Two-electron density-matrix bounds for thiazyl fluoride (FSN) with N–S at 2.1 Å, (12e, 9o)

The model geometry is Cs, with these bond lengths in Å: N–S 1.45; S–F 1.67. Angle: F–S–N 116°. From there N–S is set to 2.1 Å, the pieces moving rigidly. H is the Coulomb Hamiltonian of 12 electrons in the 9 natural orbitals of a ¹A′ CASSCF/def2-SVP solution, with 10 inner orbitals (9 a′, 1 a″) kept full. This finite model is defined by its integrals in double precision, and its lower bounds say nothing about the continuum.

Orbitals (Cs labels; main atomic weights):
1 (a″): F 2pπ
2 (a′): N 2s
3 (a′): σ(S–F); F 2p 57%, S 3p 33%
4 (a′): σ(N–S); N 2p 68%, S 3p 27%
5 (a′): mixed; N 2p 58%, S 3p 32%
6 (a″): π(N–S); S 3p 66%, N 2p 29%
7 (a″): π*(N–S); N 2p 71%, S 3p 27%
8 (a′): σ*(N–S, S–F); N 2p 44%, S 3p 37%
9 (a′): σ*(N–S, S–F); S 3p 56%, N 2p 26%

The determinant Φ with occupations |222222000⟩ lies at −550.8238 hartree. E is H's lowest singlet eigenvalue, in millihartree (mEh) from there, and −E will be called the correlation energy. How closely does each positivity condition bound E, and what does it forbid?

Energy bounds are rounded outwards (lower ones down, upper ones up). The gaps and percentages that follow come from the printed numbers, and are rounded down where marked ≥.

⟨H⟩ is linear in the one- and two-electron density matrices (the moments), so its minimum under conditions that every state obeys is a lower bound, here certified in interval arithmetic. The minimizing moments are called the optimum. With annihilators a, occupations n = a†a and their total N, ⟨B†B⟩ ≥ 0 for any linear combination B of monomials aa (D), a†a† (Q) or a†a (G). For aaa (T1) or a†aa (T2), the three-electron terms cancel in ⟨B†B + BB†⟩ ≥ 0. The moments are spin-invariant, and obey the sum rules ⟨X(N − 12)⟩ = ⟨XS_z⟩ = 0 for X = 1 or a†a. So the 12 electrons form 21 singlet and 45 triplet pairs, and the 6 holes 6 and 9. The 918 distinct moments fill blocks of these sizes.
operators | A′ | A″
D, Q, spin 0 | 27 | 18
D, Q, spin 1 | 18 | 18
G, spin 0 | 45 | 36
G, spin 1 | 45 | 36
T1, spin 1/2 | 124 | 116
T1, spin 3/2 | 38 | 46
T2, spin 1/2 | 378 | 351
T2, spin 3/2 | 162 | 162

H couples Φ by V = 147 mEh to a function with occupations |222220200⟩ that lies Δ = 414 above it, so those two alone reach about Δ/2 − √(V² + Δ²/4) = −47. Full CI (1,292 ¹A′ functions) gives a state Ψ with the leading weights |222222000⟩ 0.769, |222220200⟩ 0.048, |222211110⟩ 0.039, |222121101⟩ 0.028, |222202020⟩ 0.021, |222112011⟩ 0.012 and occupations 1.995, 1.986, 1.977, 1.887, 1.852, 1.774, 0.258, 0.159, 0.113. Another singlet lies only about 49 mEh higher, so an optimum may resemble a mixture of states more than Ψ. Ψ proves E ≤ −206.93 and is numerically exact, so a lower bound's gap to that is its own slack. Among cheaper upper bounds, CISD (102 functions) gives −164, CISDT (394 functions) gives −183 and CISDTQ (879 functions) gives −202.1.

In the ladder, Pauli caps each spin orbital at one electron. An eigenvalue is the least value of a condition's mean square over B with coefficients of norm 1, and the last column has those below −10⁻⁵ of the next two conditions, at each optimum.
conditions | E ≥ | gap | gap over −E | seconds | eigenvalues
D | −14950 | 14743.07 | 7125% | 0.5 | Q −5.0, G −30
D+Pauli | −11128 | 10921.07 | 5278% | 0.4 | Q −1.0, G −9.9
DQ | −1561 | 1354.07 | 654% | 0.5 | G −1.9, T1 −0.48
DG | −314.4 | 107.47 | 52% | 0.7 | Q −0.24, T1 −0.21
DQG | −232.1 | 25.17 | 12% | 0.8 | T1 −0.027, T2 −0.042
DQG+T1 | −226.16 | 19.23 | 9.3% | 1.5 | T2 −0.021
DQG+T2 | −210.41 | 3.48 | 1.7% | 14 | T1 −0.0013
DQG+T1+T2 | −210.39 | 3.46 | 1.7% | 17 | –

D alone lets orbital 1 [F 2pπ] hold 5.70 electrons, and Pauli closes 26% of the D gap.

The D+Pauli optimum violates Q, for example on orbital 1 [F 2pπ]. For B = a†₁↑a†₁↓, B†B = (1−n₁↑)(1−n₁↓) = 1 − n₁↑ − n₁↓ + n₁↑n₁↓ has the rounded mean 0.000 in Ψ, but −0.991 in that optimum. In all, Q closes 88% of the D+Pauli gap. Imposing this inequality alone gives E ≥ −10408, or 7.5% of the gain from Q.

The DQ optimum violates G, for example on orbitals 4 [σ(N–S)], 5 [mixed] and 8, 9 [σ*(N–S, S–F)]. Take B₁ = a†₄↑a₅↑ and B₂ = a†₉↓a₈↓.
rounded mean of | Ψ | DQ
B₁†B₁ = (1−n₄↑)n₅↑ = n₅↑ − n₄↑n₅↑ | 0.047 | 0.058
B₂†B₂ = n₈↓(1−n₉↓) = n₈↓ − n₈↓n₉↓ | 0.069 | −0.009
B₁†B₂ = a†₅↑a₄↑a†₉↓a₈↓ = a†₅↑a†₉↓a₈↓a₄↑ | 0.009 | 0.192
The last column's −0.009 for B₂ is already impossible, and the cross term makes it worse. For B = B₁ − B₂, ⟨B†B⟩ = 0.058 − 0.009 − 2×0.192 = −0.335, against 0.098 in Ψ. In all, G closes 98% of the DQ gap. Imposing this 2×2 block alone gains next to nothing. All of G on these 4 orbitals gives E ≥ −1408, or 12% of the gain from G.

The DG optimum violates Q, for example on orbitals 6 [π(N–S)] and 7 [π*(N–S)]. Take B₁ = a†₇↑a†₇↓ and B₂ = a†₆↑a†₆↓.
rounded mean of | Ψ | DG
B₁†B₁ = (1−n₇↑)(1−n₇↓) = 1 − n₇↑ − n₇↓ + n₇↑n₇↓ | 0.827 | 0.631
B₂†B₂ = (1−n₆↑)(1−n₆↓) = 1 − n₆↑ − n₆↓ + n₆↑n₆↓ | 0.071 | 0.048
B₁†B₂ = a₇↓a₇↑a†₆↑a†₆↓ = a†₆↑a†₆↓a₇↓a₇↑ | −0.215 | −0.273
In the last column the cross term's size exceeds the Cauchy–Schwarz limit √(0.631×0.048) = 0.174. For B = B₁ + 2B₂, ⟨B†B⟩ = 0.631 + 4×0.048 − 4×0.273 = −0.269, against 0.251 in Ψ. In all, Q closes 77% of the DG gap. Imposing this 2×2 block alone gives E ≥ −313.4, or 1.2% of the gain from Q. All of Q on these 2 orbitals gives E ≥ −311.0, or 4.1% of that gain.

The DQG optimum violates T1, for example on orbitals 3 [σ(S–F)], 4 [σ(N–S)] and 9 [σ*(N–S, S–F)]. For B = a₉↑a₄↑a₃↑ (braces are anticommutators), {B†, B} = n₃↑n₄↑n₉↑ + (1−n₃↑)(1−n₄↑)(1−n₉↑) = 1 − n₃↑ − n₄↑ − n₉↑ + n₃↑n₄↑ + n₃↑n₉↑ + n₄↑n₉↑ has the mean 0.007 in Ψ, but −0.005 in that optimum. In all, T1 closes 24% of the DQG gap. Imposing this inequality alone gains next to nothing. All of T1 on these 3 orbitals gains next to nothing.

The DQG optimum violates T2, for example on orbitals 5 [mixed], 6 [π(N–S)] and 7 [π*(N–S)]. For B = a†₅↓a₇↑a₆↑, {B†, B} = (1−n₅↓)n₆↑n₇↑ + n₅↓(1−n₆↑)(1−n₇↑) = n₅↓ − n₅↓n₆↑ − n₅↓n₇↑ + n₆↑n₇↑ has the mean 0.009 in Ψ, but −0.004 in that optimum. In all, T2 closes 86% of the DQG gap. Imposing this inequality alone gains next to nothing. All of T2 on these 3 orbitals gains next to nothing.

The DQG+T1 optimum violates T2, for example on orbitals 6 [π(N–S)], 7 [π*(N–S)] and 8, 9 [σ*(N–S, S–F)]. Take B₁ = a†₆↓a₇↑a₆↑, B₂ = a†₉↓a₉↑a₇↑ and B₃ = a†₈↓a₈↑a₇↑.
rounded mean of | Ψ | DQG+T1
{B₁†, B₁} = n₆↑(1−n₆↓)n₇↑ + (1−n₆↑)n₆↓(1−n₇↑) = n₆↓ − n₆↑n₆↓ + n₆↑n₇↑ − n₆↓n₇↑ | 0.0163 | 0.0211
{B₂†, B₂} = n₇↑n₉↑(1−n₉↓) + (1−n₇↑)(1−n₉↑)n₉↓ | 0.0217 | 0.0141
{B₃†, B₃} = n₇↑n₈↑(1−n₈↓) + (1−n₇↑)(1−n₈↑)n₈↓ | 0.0222 | 0.0121
{B₁†, B₂} = −[n₇↑ + (1−n₇↑)]a†₆↑a†₉↓a₉↑a₆↓ = −a†₆↑a†₉↓a₉↑a₆↓ | −0.0052 | −0.0100
{B₁†, B₃} = −[n₇↑ + (1−n₇↑)]a†₆↑a†₈↓a₈↑a₆↓ = −a†₆↑a†₈↓a₈↑a₆↓ | −0.0056 | −0.0115
{B₂†, B₃} = [n₇↑ + (1−n₇↑)]a†₈↓a†₉↑a₉↓a₈↑ = a†₈↓a†₉↑a₉↓a₈↑ | −0.0067 | −0.0072
For B = B₁ + B₂ + B₃, the last column gives ⟨B†B + BB†⟩ = 0.0211 + 0.0141 + 0.0121 − 2×0.0100 − 2×0.0115 − 2×0.0072 = −0.0101, against 0.0252 in Ψ. In all, T2 closes 82% of the DQG+T1 gap. Imposing this 3×3 block alone gives E ≥ −226.09, or 0.4% of the gain from T2. All of T2 on these 4 orbitals gives E ≥ −226.07, or 0.6% of that gain.

The optima's moments, here and above, are uncertified. In this selection, n with no arrow counts both spins, and S is an orbital's spin.
rounded mean of | Ψ | DQG+T1+T2 | DQG+T1 | DQG | DQ
n₁ | 1.995 | 1.994 | 1.988 | 1.992 | 1.981
n₂ | 1.986 | 1.986 | 1.979 | 1.981 | 1.979
n₃ | 1.977 | 1.975 | 1.967 | 1.965 | 1.956
n₄ | 1.887 | 1.876 | 1.848 | 1.844 | 1.172
n₅ | 1.852 | 1.844 | 1.832 | 1.823 | 1.188
n₆ | 1.774 | 1.768 | 1.757 | 1.738 | 1.151
n₇ | 0.258 | 0.270 | 0.320 | 0.340 | 0.880
n₈ | 0.159 | 0.167 | 0.177 | 0.186 | 0.839
n₉ | 0.113 | 0.120 | 0.131 | 0.130 | 0.853
a†₇↑a†₇↓a₆↓a₆↑ | −0.215 | −0.212 | −0.236 | −0.244 | −0.280
a†₈↑a†₈↓a₅↓a₅↑ | −0.160 | −0.166 | −0.187 | −0.205 | −0.136
a†₉↑a†₉↓a₄↓a₄↑ | −0.112 | −0.117 | −0.135 | −0.153 | −0.174
S₆·S₇ | −0.039 | −0.041 | −0.036 | −0.029 | −0.070
S₅·S₈ | −0.031 | −0.029 | −0.034 | −0.028 | −0.032

So −210.39 ≤ E ≤ −206.93. CISD provably holds at least 164/232.1 ≥ 70.6% of the correlation energy by DQG, and 164/210.39 ≥ 77.9% by DQG+T1+T2.